A spin glass with local fields on the diamond lattice, repeating every 24 sites

The infinite diamond lattice has sites (0,0,0), (1,1,1), repeated with periods (2,2,0), (2,0,2) and (0,2,2), with metric R² = x² + y² + z². Spins σ = ±1 have H = −Σ J σσ′ − Σ η σ, with bonds on the pairs at R² = 3. The couplings have periods (6,6,0), (4,0,4) and (0,4,4). A cell's sites are a (0,0,0), b (2,2,0), c (4,4,0), d (1,1,1), e (3,3,1), f (5,5,1), g (2,0,2), h (0,2,2), i (4,2,2), j (2,4,2), k (6,4,2), l (4,6,2), m (3,1,3), n (1,3,3), o (5,3,3), p (3,5,3), q (7,5,3), r (5,7,3), s (2,2,4), t (4,4,4), u (6,6,4), v (3,3,5), w (5,5,5), x (7,7,5). Two letters name a bond, which may cross into the next cell. Unless listed, J = 1 and η = 0.

Sample 1: J = −1 on bd, fl, pt; η = −1 on g, k; η = 1 on r, v; η = −2 on i.
Sample 2: J = −1 on bo, fk, hv, tw; η = −1 on h; η = 1 on c, k, m, w; η = −2 on f, i, j; η = 2 on e, g, p, s, u.
Sample 3: J = −1 on bo, bp, cq, cr, ej, iw, ms, ru, tw; η = −1 on g, j, r, x; η = 1 on k; η = −2 on a, c, m, n, t; η = 2 on u.
Sample 4: J = −1 on an, bp, cq, lr, sx; η = −1 on l, w; η = 1 on i; η = −2 on f, k, s; η = 2 on b, c, r.

Bound each sample's ground-state energy per cell, E₀, over all configurations of the infinite lattice.

Per cell, E = −S + 2W, where S is the sum of the strengths |J| and |η|, and W is that sum over the broken (positive) terms. A loop with a negative product of J, or a path [a…b] with a negative product of J and its two end fields, must break one of these terms. If such loops and paths are weighted so that those through each term add to at most its strength, their total weight is at most W. Those tried here repeat no letter, paths have at most 6 terms, and loops must close in the infinite lattice.

Sample 1 has S = 54. Its shortest candidate has 3 terms ([gv]), and the best weights give W ≥ 1. Breaking gv in every cell would pay for it, but gives [gmsv] no break. Allowing up to 5, 6 terms (21, 39 candidates) gives 2, 5.
The certificate puts weight 1 on [gv], [iecr], aflxsm, bdhvto, lptwur. So E₀ ≥ −54 + 2·5 = −44.
Setting σ = −1 on the whole cell breaks bd, fl, pt, r, v (a single letter is a field), so W = 5 and E₀ = −44. The shortest loops and paths proved 20% of W.

Sample 2 has S = 69. Its shortest candidates have 3 terms ([cf], [ei], [ej], [im], [iw], [jp], [jw]), and the best weights give W ≥ 5. Breaking cf, i, j in every cell would pay for these, but gives [crh] no break. Allowing up to 4, 5, 6 terms (24, 74, 277 candidates) gives 9, 9, 11.
The certificate puts weight 1 on [cf], [ej], [ei], [im], [gdh], [jwu], [ptw], [flxu], [kobp], afkxsn, cqgvhr. So E₀ ≥ −69 + 2·11 = −47.
Setting σ = +1 on the whole cell breaks bo, fk, hv, tw, f, h, i, j, so W = 11 and E₀ = −47. The shortest loops and paths proved 45% of W. A ground state can break terms with spare strength only at zero density, and here these are ad, am, bd, be, ce, gm, hn, io, iw, jn, jp, kq, lp, lr, ms, ot, qu, ru, sv, tv, g, s.

Sample 3 has S = 65. Its shortest candidates have 3 terms ([cr], [kx], [ux]), and the best weights give W ≥ 2. Breaking cr, x in every cell would pay for these, but gives [afk] no break. Allowing up to 4, 5, 6 terms (16, 53, 205 candidates) gives 6, 8, 10.
The certificate puts weight 1 on [cr], [ux], [cqg], [kot], [msn], [njwu], adboim, beiwtp, fkqurl, [afcej]. So E₀ ≥ −65 + 2·10 = −45.
Setting σ = +1 only on u, w breaks bo, bp, cq, cr, ej, jw, ms, qu, ux, k, so W = 10 and E₀ = −45. The shortest loops and paths proved 20% of W. Strength is spare on an, dg, dh, gm, gv, hn, hr, hv, jp, kx, lp, lx, sv, sx, tv, a, m, t.

Sample 4 has S = 63. Its shortest candidates have 3 terms ([cf], [iw]), and the best weights give W ≥ 2. Breaking cf, iw in every cell would pay for these, but gives [bok] no break. Allowing up to 4, 5, 6 terms (11, 43, 155 candidates) gives 5, 7, 10.
The certificate puts weight 1 on [cf], [bok], [ims], [ruw], [fkxs], adhrlf, amgvhn, beiwtp, [bdgqk], [cejpl]. So E₀ ≥ −63 + 2·10 = −43.
Setting σ = +1 only on c, r breaks an, bp, ce, cf, hr, ru, sx, b, i, so W = 10 and E₀ = −43. The shortest loops and paths proved 20% of W. Strength is spare on cq, cr, io, jn, jw, lx, ns, ot, qu, sv, tv, ux, r.

All this took 0.3 s, with the cell's loops and paths already listed.